Density-matrix bounds for silylphosphaethyne (H₃SiCP) as the C–P bond stretches, (6e, 6o)

The model geometry is C3v, with these bond lengths in Å: C–P 1.55; Si–C 1.84; each Si–H 1.49. Angles: P–C–Si 180°, H1–Si–C 110°. From there C–P is set to r = 1.3, 1.55, 1.9, 2.2, 2.6, 3.1 and 3.9 Å, the pieces moving rigidly. At each point H is the Coulomb Hamiltonian of 6 electrons in the 6 natural orbitals of a ¹A′ CASSCF/cc-pVDZ solution, with 16 inner orbitals (13 a′, 3 a″) kept full. This finite model is defined by its integrals in double precision, and its lower bounds say nothing about the continuum.

Orbitals at 1.55 Å (Cs labels; main atomic weights):
1 (a′): σ(C–P); P 3p 46%, C 2p 30%
2 (a′), 3 (a″): π(C–P); C 2p 50%, P 3p 48%
4 (a′), 5 (a″): π*(C–P); P 3p 50%, C 2p 48%
6 (a′): σ*(C–P); P 3p 42%, C 2s 26%, C 2p 16%

E(r) is H's lowest singlet eigenvalue, in millihartree (mEh) from −669.232 hartree. The correlation energy will mean its depth below the restricted Hartree–Fock solution of H that is reached from Φ, the closed-shell determinant of these orbitals with most weight in that state. How do the lower bounds hold up along this path, and do MP2 or coupled cluster fall below them?

Energy bounds are rounded outwards (lower ones down, upper ones up), and MP2, CCSD and CCSD(T) energies towards E. The bounds' gaps, and the percentages that follow, come from the printed numbers.

⟨H⟩ is linear in the one- and two-electron density matrices (the moments), so its minimum under conditions that every state obeys is a lower bound, here certified in interval arithmetic. The minimizing moments are called the optimum. With annihilators a, occupations n = a†a and their total N, ⟨B†B⟩ ≥ 0 for any linear combination B of monomials aa (D), a†a† (Q) or a†a (G). For aaa (T1) or a†aa (T2), the three-electron terms cancel in ⟨B†B + BB†⟩ ≥ 0. The moments are spin-invariant, and obey the sum rules ⟨X(N − 6)⟩ = ⟨XS_z⟩ = 0 for X = 1 or a†a.

Full CI gives the trial state Ψ (¹A′), which is numerically exact, so the gaps below are the lower bounds' own slack.
r | natural occupations | weight of Φ | correlation energy | E ≤
1.3 Å | 1.98 1.96 1.96 0.04 0.04 0.02 | 0.95 | 76.5 | 25.747
1.55 Å | 1.98 1.92 1.92 0.08 0.08 0.02 | 0.92 | 99.9 | −100.365
1.9 Å | 1.95 1.82 1.82 0.18 0.18 0.05 | 0.82 | 148 | −44.32
2.2 Å | 1.90 1.64 1.64 0.36 0.36 0.10 | 0.64 | 184 | 29.80
2.6 Å | 1.71 1.31 1.31 0.69 0.69 0.29 | 0.34 | 265 | 90.858
3.1 Å | 1.39 1.10 1.10 0.90 0.90 0.61 | 0.15 | 279 | 115.907
3.9 Å | 1.12 1.02 1.02 0.98 0.98 0.88 | 0.08 | 356 | 122.234

Lower bounds, with each gap as a share of the correlation energy:
r | DQ | DQG | DQG+T1 | DQG+T1+T2
1.3 Å | −315 (445%) | 22.66 (4.0%) | 24.070 (2.2%) | 25.398 (0.46%)
1.55 Å | −560 (460%) | −104.76 (4.4%) | −103.32 (3.0%) | −101.169 (0.80%)
1.9 Å | −763 (486%) | −53.83 (6.4%) | −50.21 (4.0%) | −46.47 (1.5%)
2.2 Å | −920 (516%) | 17.89 (6.5%) | 23.29 (3.5%) | 26.67 (1.7%)
2.6 Å | −1115 (455%) | 79.06 (4.5%) | 86.33 (1.7%) | 89.158 (0.64%)
3.1 Å | −1300 (507%) | 110.78 (1.8%) | 115.336 (0.20%) | 115.710 (0.071%)
3.9 Å | −1492 (453%) | 121.630 (0.17%) | 122.228 (0.0017%) | 122.231 (0.00084%)
mean seconds | 0.05 | 0.09 | 0.2 | 0.7

Next is the DQG optimum, uncertified. An eigenvalue is the least value of a condition's mean square over B with coefficients of norm 1 (– if above −10⁻⁵).
r | DQG gap | largest difference from Ψ's occupations | T1 eigenvalue | T2 eigenvalue | gap closed by T1
1.3 Å | 3.087 | 0.0032 | −0.0038 | −0.0052 | 46%
1.55 Å | 4.395 | 0.0086 | −0.0056 | −0.0083 | 33%
1.9 Å | 9.51 | 0.021 | −0.011 | −0.019 | 38%
2.2 Å | 11.91 | 0.0046 | −0.012 | −0.019 | 45%
2.6 Å | 11.798 | 0.030 | −0.048 | −0.052 | 62%
3.1 Å | 5.127 | 0.066 | −0.070 | −0.075 | 89%
3.9 Å | 0.604 | 0.034 | −0.068 | −0.10 | 99.0%

At 1.55 Å, Ψ has the leading weights |222000⟩ 0.916, |211110⟩ 0.022, |202200⟩ 0.020 (digits are occupations of that point's natural orbitals, in order). The DQG optimum violates T1, for example on orbitals 1 [σ(C–P)], 2 [π(C–P)], 4 [π*(C–P)] and 6 [σ*(C–P)]. Take B₁ = a₆↓a₄↑a₁↑ and B₂ = a₄↓a₄↑a₂↑ (braces are anticommutators).
rounded mean of | Ψ | DQG
{B₁†, B₁} = n₁↑n₄↑n₆↓ + (1−n₁↑)(1−n₄↑)(1−n₆↓) = 1 − n₁↑ − n₄↑ − n₆↓ + n₁↑n₄↑ + n₁↑n₆↓ + n₄↑n₆↓ | 0.0089 | 0.0088
{B₂†, B₂} = n₂↑n₄↑n₄↓ + (1−n₂↑)(1−n₄↑)(1−n₄↓) | 0.0012 | −0.0002
{B₁†, B₂} = [n₄↑ + (1−n₄↑)]a†₁↑a†₆↓a₄↓a₂↑ = a†₁↑a†₆↓a₄↓a₂↑ | −0.0017 | −0.0037
The last column's −0.0002 for B₂ is already impossible, and the cross term makes it worse. For B = B₁ + 2B₂, ⟨B†B + BB†⟩ = 0.0088 − 4×0.0002 − 4×0.0037 = −0.0068, against 0.0069 in Ψ. Alone, this 2×2 block gives E ≥ −104.73, closing 0.7% of the gap.

That optimum also violates T2, for example on orbitals 2, 3 [π(C–P)] and 5 [π*(C–P)]. Take B₁ = a†₃↓a₃↑a₂↑ and B₂ = a†₂↓a₅↑a₃↑.
rounded mean of | Ψ | DQG
{B₁†, B₁} = n₂↑n₃↑(1−n₃↓) + (1−n₂↑)(1−n₃↑)n₃↓ = n₃↓ + n₂↑n₃↑ − n₂↑n₃↓ − n₃↑n₃↓ | 0.0086 | 0.0054
{B₂†, B₂} = (1−n₂↓)n₃↑n₅↑ + n₂↓(1−n₃↑)(1−n₅↑) | 0.0014 | −0.0001
{B₁†, B₂} = −[n₃↑ + (1−n₃↑)]a†₂↑a†₂↓a₅↑a₃↓ = −a†₂↑a†₂↓a₅↑a₃↓ | 0.0000 | −0.0028
The last column's −0.0001 for B₂ is already impossible, and the cross term makes it worse. For B = B₁ + 2B₂, ⟨B†B + BB†⟩ = 0.0054 − 4×0.0001 − 4×0.0028 = −0.0062, against 0.0142 in Ψ. Alone, this 2×2 block gains next to nothing.

At 2.2 Å, where the DQG gap is largest in mEh, Ψ has the leading weights |222000⟩ 0.638, |202200⟩ 0.090, |220020⟩ 0.090. The DQG optimum violates T1, for example on orbitals 1 [σ(C–P)], 2, 3 [π(C–P)], 5 [π*(C–P)] and 6 [σ*(C–P)]. Take B₁ = a₆↑a₂↑a₁↑ and B₂ = a₅↑a₃↑a₂↑.
rounded mean of | Ψ | DQG
{B₁†, B₁} = n₁↑n₂↑n₆↑ + (1−n₁↑)(1−n₂↑)(1−n₆↑) = 1 − n₁↑ − n₂↑ − n₆↑ + n₁↑n₂↑ + n₁↑n₆↑ + n₂↑n₆↑ | 0.006 | 0.002
{B₂†, B₂} = n₂↑n₃↑n₅↑ + (1−n₂↑)(1−n₃↑)(1−n₅↑) | 0.006 | 0.002
{B₁†, B₂} = −[n₂↑ + (1−n₂↑)]a†₁↑a†₆↑a₅↑a₃↑ = −a†₁↑a†₆↑a₅↑a₃↑ | 0.003 | 0.008
In the last column the cross term's size exceeds the Cauchy–Schwarz limit √(0.002×0.002) = 0.002. For B = B₁ − B₂, ⟨B†B + BB†⟩ = 0.002 + 0.002 − 2×0.008 = −0.012, against 0.006 in Ψ. Alone, this 2×2 block gives E ≥ 18.35, closing 3.9% of the gap.

That optimum also violates T2, for example on orbitals 1 [σ(C–P)], 3 [π(C–P)], 4, 5 [π*(C–P)] and 6 [σ*(C–P)]. Take B₁ = a†₄↓a₆↑a₁↑ and B₂ = a†₄↓a₅↑a₃↑.
rounded mean of | Ψ | DQG
{B₁†, B₁} = n₁↑(1−n₄↓)n₆↑ + (1−n₁↑)n₄↓(1−n₆↑) = n₄↓ − n₁↑n₄↓ + n₁↑n₆↑ − n₄↓n₆↑ | 0.007 | 0.002
{B₂†, B₂} = n₃↑(1−n₄↓)n₅↑ + (1−n₃↑)n₄↓(1−n₅↑) | 0.007 | 0.002
{B₁†, B₂} = [(1−n₄↓) + n₄↓]a†₁↑a†₆↑a₅↑a₃↑ = a†₁↑a†₆↑a₅↑a₃↑ | −0.003 | −0.008
In the last column the cross term's size exceeds the Cauchy–Schwarz limit √(0.002×0.002) = 0.002. For B = B₁ + B₂, ⟨B†B + BB†⟩ = 0.002 + 0.002 − 2×0.008 = −0.012, against 0.008 in Ψ. Alone, this 2×2 block gives E ≥ 18.33, closing 3.7% of the gap.

At 3.9 Å, Ψ has the leading weights |211110⟩ 0.10, |112101⟩ 0.084, |121011⟩ 0.084. The DQG optimum violates T1, for example on orbitals 3 [π(C–P)] and 4, 5 [π*(C–P)]. Take B₁ = a₄↑a₃↓a₃↑ and B₂ = a₅↓a₅↑a₄↑.
rounded mean of | Ψ | DQG
{B₁†, B₁} = n₃↑n₃↓n₄↑ + (1−n₃↑)(1−n₃↓)(1−n₄↑) = 1 − n₃↑ − n₃↓ − n₄↑ + n₃↑n₃↓ + n₃↑n₄↑ + n₃↓n₄↑ | 0.334 | 0.498
{B₂†, B₂} = n₄↑n₅↑n₅↓ + (1−n₄↑)(1−n₅↑)(1−n₅↓) | 0.335 | 0.149
{B₁†, B₂} = [n₄↑ + (1−n₄↑)]a†₃↑a†₃↓a₅↓a₅↑ = a†₃↑a†₃↓a₅↓a₅↑ | −0.334 | −0.323
In the last column the cross term's size exceeds the Cauchy–Schwarz limit √(0.498×0.149) = 0.272. For B = B₁ + 2B₂, ⟨B†B + BB†⟩ = 0.498 + 4×0.149 − 4×0.323 = −0.198, against 0.338 in Ψ. Alone, this 2×2 block gives E ≥ 121.640, closing 1.7% of the gap.

MP2, CCSD (iterated from the CISD amplitudes) and CCSD(T) are floating-point values for the same H, on the restricted Hartree–Fock solution that Φ relaxes to. A value below a lower bound is marked with the first rung that shows it. A – means that the method was not run, the reference being too poor, or did not converge. Unmarked values lie above E.
r | HOMO–LUMO gap (hartree) | MP2 | CCSD | CCSD(T)
1.3 Å | 0.74 | 32.3 | 26.37 | 26.32
1.55 Å | 0.56 | −95.0 | −98.79 | −98.90
1.9 Å | 0.40 | −46.8 < DQG+T1+T2 | −39.7 | −40.2
2.2 Å | 0.32 | 137.9 | 37.4 | −9.9 < DQG
2.6 Å | 0.24 | 154.9 | 96.0 | 11.1 < DQG
3.1 Å | 0.18 | 297.2 | – | –
3.9 Å | 0.14 | 271.0 | – | –
MP2 is below this H's exact energy at 1.9 Å, by at least −46.47 − (−46.8) = 0.33 mEh (0.22% of the correlation energy). CCSD(T) is below this H's exact energy at 2.2 Å and 2.6 Å, at 2.6 Å by at least 89.158 − 11.1 = 78.058 mEh (29% of the correlation energy).

One point's lower bound and another's upper bound enclose E(3.9 Å) − E(1.55 Å), which the trial energies put at 222.599.
conditions | at least | at most | width over that
DQG | 121.630 − (−100.365) = 221.995 | 122.234 − (−104.76) = 226.994 | 2.2%
DQG+T1 | 122.228 − (−100.365) = 222.593 | 122.234 − (−103.32) = 225.554 | 1.3%
DQG+T1+T2 | 122.231 − (−100.365) = 222.596 | 122.234 − (−101.169) = 223.403 | 0.36%
DQG proves that 1.55 Å is the lowest of these points in this orbital space, whereas DQ cannot rule out 1.3 Å, 1.9 Å, 2.2 Å, 2.6 Å, 3.1 Å or 3.9 Å.